From DQG towards DQG+T1+T2, one inequality at a time: triplet NiCl₄²⁻, (12e, 8o)

The model geometry, chosen for the triplet, is Td, with these bond lengths in Å: each Ni–Cl 2.27. H is the Coulomb Hamiltonian of 12 electrons in the 8 natural orbitals of a ³A₂ CASSCF/def2-SVP solution, with 43 inner orbitals (19 a₁, 4 a₂, 10 b₁, 10 b₂) kept full. This finite model is defined by its integrals in double precision, and its lower bounds say nothing about the continuum.

Orbitals (C2v labels; main atomic weights; outer means beyond the valence shells):
1 (b₁): mixed; Cl3/Cl4 3p 80%, Cl1/Cl2 3p 12%
2 (b₂): mixed; Cl1/Cl2 3p 80%, Cl3/Cl4 3p 12%
3 (a₁), 4 (a₂), 5 (a₁), 6 (b₁), 7 (b₂): Ni 3d
8 (a₁): outer Ni d

The determinant Φ with occupations |22222110⟩ and unpaired spins up lies at −3344.2720 hartree. E is H's lowest triplet eigenvalue, in millihartree (mEh) from there, and −E will be called the correlation energy. Starting from the DQG lower bound, how much does each short violated inequality of type T1 or T2 buy?

Energy bounds are rounded outwards (lower ones down, upper ones up). The gaps and percentages that follow come from the printed numbers.

⟨H⟩ is linear in the one- and two-electron density matrices (the moments), so its minimum under conditions that every state obeys is a lower bound, here certified in interval arithmetic. The minimizing moments are called the optimum. With annihilators a, occupations n = a†a and their total N, ⟨B†B⟩ ≥ 0 for any linear combination B of monomials aa (D), a†a† (Q) or a†a (G). For aaa (T1) or a†aa (T2), the three-electron terms cancel in ⟨B†B + BB†⟩ ≥ 0. With S_z = S = 1, the sum rules are ⟨X(N↑ − 7)⟩ = ⟨X(N↓ − 5)⟩ = ⟨XS₊⟩ = 0 for X = 1 or a†a.

Full CI (99 ³A₂ functions) gives a state Ψ with the leading weights |22222110⟩ 0.861, |22211220⟩ 0.136, |22022112⟩ 0.0015, |12122211⟩ 0.00043, |21122121⟩ 0.00043, |22011222⟩ 0.00028 and occupations 2.000, 2.000, 1.995, 1.864, 1.864, 1.137, 1.137, 0.005. Ψ proves E ≤ −22.4005 and is numerically exact, so a lower bound's gap to that is its own slack. DQG gives E ≥ −22.677, a gap of 1.2% of the correlation energy, and DQG+T1+T2 gives E ≥ −22.4102 (0.043%, in 17 s). Each step below finds a few monomials that expose a violation in the last optimum, imposes the condition on all their combinations (a small block of its matrix), and minimizes again. Progress is given as a share of the way from DQG to DQG+T1+T2. Moments are uncertified, and those of the DQG optimum include the occupations 1.999, 1.999, 1.995, 1.863, 1.861, 1.139, 1.139, 0.005.

Step 1. The optimum violates T1 on orbitals 3, 4 [Ni 3d] and 8 [outer Ni d]. For B = a₈↓a₄↓a₃↓ (braces are anticommutators), {B†, B} = n₃↓n₄↓n₈↓ + (1−n₃↓)(1−n₄↓)(1−n₈↓) = 1 − n₃↓ − n₄↓ − n₈↓ + n₃↓n₄↓ + n₃↓n₈↓ + n₄↓n₈↓ has the rounded mean 0.0000 in Ψ, but −0.0003 in that optimum. Then E ≥ −22.675, up by 0.002, and 0.7% of the way.

Step 2. The optimum violates T1 on orbitals 3, 5, 6 [Ni 3d] and 8 [outer Ni d]. Take B₁ = a₈↓a₆↓a₅↓ and B₂ = a₈↓a₆↓a₃↓.
rounded mean of | Ψ | after step 1
{B₁†, B₁} = n₅↓n₆↓n₈↓ + (1−n₅↓)(1−n₆↓)(1−n₈↓) = 1 − n₅↓ − n₆↓ − n₈↓ + n₅↓n₆↓ + n₅↓n₈↓ + n₆↓n₈↓ | 0.00022 | 0.00168
{B₂†, B₂} = n₃↓n₆↓n₈↓ + (1−n₃↓)(1−n₆↓)(1−n₈↓) | 0.00005 | 0.00026
{B₁†, B₂} = [n₆↓n₈↓ − (1−n₆↓)(1−n₈↓)]a†₅↓a₃↓ = −(1 − n₆↓ − n₈↓)a†₅↓a₃↓ | 0.00000 | −0.00100
In the last column the cross term's size exceeds the Cauchy–Schwarz limit √(0.00168×0.00026) = 0.00066. For B = B₁ + 2B₂, ⟨B†B + BB†⟩ = 0.00168 + 4×0.00026 − 4×0.00100 = −0.00128, against 0.00042 in Ψ. Then E ≥ −22.674, up by 0.001, and 1.1% of the way.

Step 3. The optimum violates T1 on orbitals 3, 5, 7 [Ni 3d] and 8 [outer Ni d]. Take B₁ = a₈↓a₇↓a₅↓ and B₂ = a₈↓a₇↓a₃↓.
rounded mean of | Ψ | after step 2
{B₁†, B₁} = n₅↓n₇↓n₈↓ + (1−n₅↓)(1−n₇↓)(1−n₈↓) = 1 − n₅↓ − n₇↓ − n₈↓ + n₅↓n₇↓ + n₅↓n₈↓ + n₇↓n₈↓ | 0.00022 | 0.00179
{B₂†, B₂} = n₃↓n₇↓n₈↓ + (1−n₃↓)(1−n₇↓)(1−n₈↓) | 0.00005 | 0.00027
{B₁†, B₂} = [n₇↓n₈↓ − (1−n₇↓)(1−n₈↓)]a†₅↓a₃↓ = −(1 − n₇↓ − n₈↓)a†₅↓a₃↓ | 0.00000 | 0.00111
In the last column the cross term's size exceeds the Cauchy–Schwarz limit √(0.00179×0.00027) = 0.00070. For B = B₁ − 2B₂, ⟨B†B + BB†⟩ = 0.00179 + 4×0.00027 − 4×0.00111 = −0.00157, against 0.00042 in Ψ. Then E ≥ −22.671, up by 0.003, and 2.2% of the way.

Step 4. The optimum violates T2 on orbitals 1 [mixed], 3 [Ni 3d] and 8 [outer Ni d]. Take B₁ = a†₈↑a₃↓a₁↓ and B₂ = a†₃↑a₈↓a₁↓.
rounded mean of | Ψ | after step 3
{B₁†, B₁} = n₁↓n₃↓(1−n₈↑) + (1−n₁↓)(1−n₃↓)n₈↑ = n₈↑ + n₁↓n₃↓ − n₁↓n₈↑ − n₃↓n₈↑ | 0.99689 | 0.99652
{B₂†, B₂} = n₁↓(1−n₃↑)n₈↓ + (1−n₁↓)n₃↑(1−n₈↓) | 0.00188 | 0.00170
{B₁†, B₂} = −[n₁↓ + (1−n₁↓)]a†₃↑a†₃↓a₈↓a₈↑ = −a†₃↑a†₃↓a₈↓a₈↑ | 0.04252 | 0.04419
In the last column the cross term's size exceeds the Cauchy–Schwarz limit √(0.99652×0.00170) = 0.04116. For B = B₁ − 19B₂, ⟨B†B + BB†⟩ = 0.99652 + 361×0.00170 − 38×0.04419 = −0.06900, against 0.05981 in Ψ. Then E ≥ −22.666, up by 0.005, and 4.1% of the way.

Step 5. The optimum violates T2 on orbitals 2 [mixed], 3 [Ni 3d] and 8 [outer Ni d]. Take B₁ = a†₈↑a₃↓a₂↓ and B₂ = a†₃↑a₈↓a₂↓.
rounded mean of | Ψ | after step 4
{B₁†, B₁} = n₂↓n₃↓(1−n₈↑) + (1−n₂↓)(1−n₃↓)n₈↑ = n₈↑ + n₂↓n₃↓ − n₂↓n₈↑ − n₃↓n₈↑ | 0.9969 | 0.9966
{B₂†, B₂} = n₂↓(1−n₃↑)n₈↓ + (1−n₂↓)n₃↑(1−n₈↓) | 0.0019 | 0.0015
{B₁†, B₂} = −[n₂↓ + (1−n₂↓)]a†₃↑a†₃↓a₈↓a₈↑ = −a†₃↑a†₃↓a₈↓a₈↑ | 0.0425 | 0.0441
In the last column the cross term's size exceeds the Cauchy–Schwarz limit √(0.9966×0.0015) = 0.0387. For B = B₁ − 18B₂, ⟨B†B + BB†⟩ = 0.9966 + 324×0.0015 − 36×0.0441 = −0.1050, against 0.0825 in Ψ. Then E ≥ −22.652, up by 0.014, and 9.4% of the way.

Step 6. The optimum violates T1 on orbitals 1 [mixed], 3 [Ni 3d] and 8 [outer Ni d]. For B = a₈↓a₃↓a₁↓, {B†, B} = n₁↓n₃↓n₈↓ + (1−n₁↓)(1−n₃↓)(1−n₈↓) = 1 − n₁↓ − n₃↓ − n₈↓ + n₁↓n₃↓ + n₁↓n₈↓ + n₃↓n₈↓ has the mean 0.00002 in Ψ, but −0.00015 in that optimum. Then E ≥ −22.644, up by 0.008, and 12% of the way.

Step 7. The optimum violates T1 on orbitals 3, 4, 6, 7 [Ni 3d] and 8 [outer Ni d]. Take B₁ = a₈↓a₇↓a₄↓ and B₂ = a₈↓a₆↓a₃↓.
rounded mean of | Ψ | after step 6
{B₁†, B₁} = n₄↓n₇↓n₈↓ + (1−n₄↓)(1−n₇↓)(1−n₈↓) = 1 − n₄↓ − n₇↓ − n₈↓ + n₄↓n₇↓ + n₄↓n₈↓ + n₇↓n₈↓ | 0.00022 | 0.00111
{B₂†, B₂} = n₃↓n₆↓n₈↓ + (1−n₃↓)(1−n₆↓)(1−n₈↓) | 0.00005 | 0.00011
{B₁†, B₂} = [n₈↓ + (1−n₈↓)]a†₄↓a†₇↓a₆↓a₃↓ = a†₄↓a†₇↓a₆↓a₃↓ | 0.00001 | 0.00083
In the last column the cross term's size exceeds the Cauchy–Schwarz limit √(0.00111×0.00011) = 0.00035. For B = B₁ − B₂, ⟨B†B + BB†⟩ = 0.00111 + 0.00011 − 2×0.00083 = −0.00044, against 0.00025 in Ψ. Then E ≥ −22.640, up by 0.004, and 14% of the way.

Step 8. The optimum violates T1 on orbitals 2 [mixed], 3 [Ni 3d] and 8 [outer Ni d]. For B = a₈↓a₃↓a₂↓, {B†, B} = n₂↓n₃↓n₈↓ + (1−n₂↓)(1−n₃↓)(1−n₈↓) = 1 − n₂↓ − n₃↓ − n₈↓ + n₂↓n₃↓ + n₂↓n₈↓ + n₃↓n₈↓ has the mean 0.00002 in Ψ, but −0.00019 in that optimum. Then E ≥ −22.627, up by 0.013, and 19% of the way.

Some later steps, taken in the same way:
step | type | the block's lowest eigenvalue | E ≥ | of the way | gap over −E
10 | T1 | −0.00033 | −22.607 | 26% | 0.92%
15 | T1 | −0.000038 | −22.584 | 35% | 0.82%
20 | T2 | −0.000042 | −22.577 | 37% | 0.79%
30 | T1 | −0.000045 | −22.563 | 43% | 0.73%
40 | T1 | −0.000049 | −22.547 | 49% | 0.65%

At step 10, withdrawing the block of step 1, 2, 3, 4, 5, 6, 7 or 8 would cost under 0.001, under 0.001, 0.018, 0.026, 0.028, 0.016, under 0.001 or 0.016 mEh. After step 40, the whole matrices still have an eigenvalue of −0.00014 in T1 and −0.00050 in T2.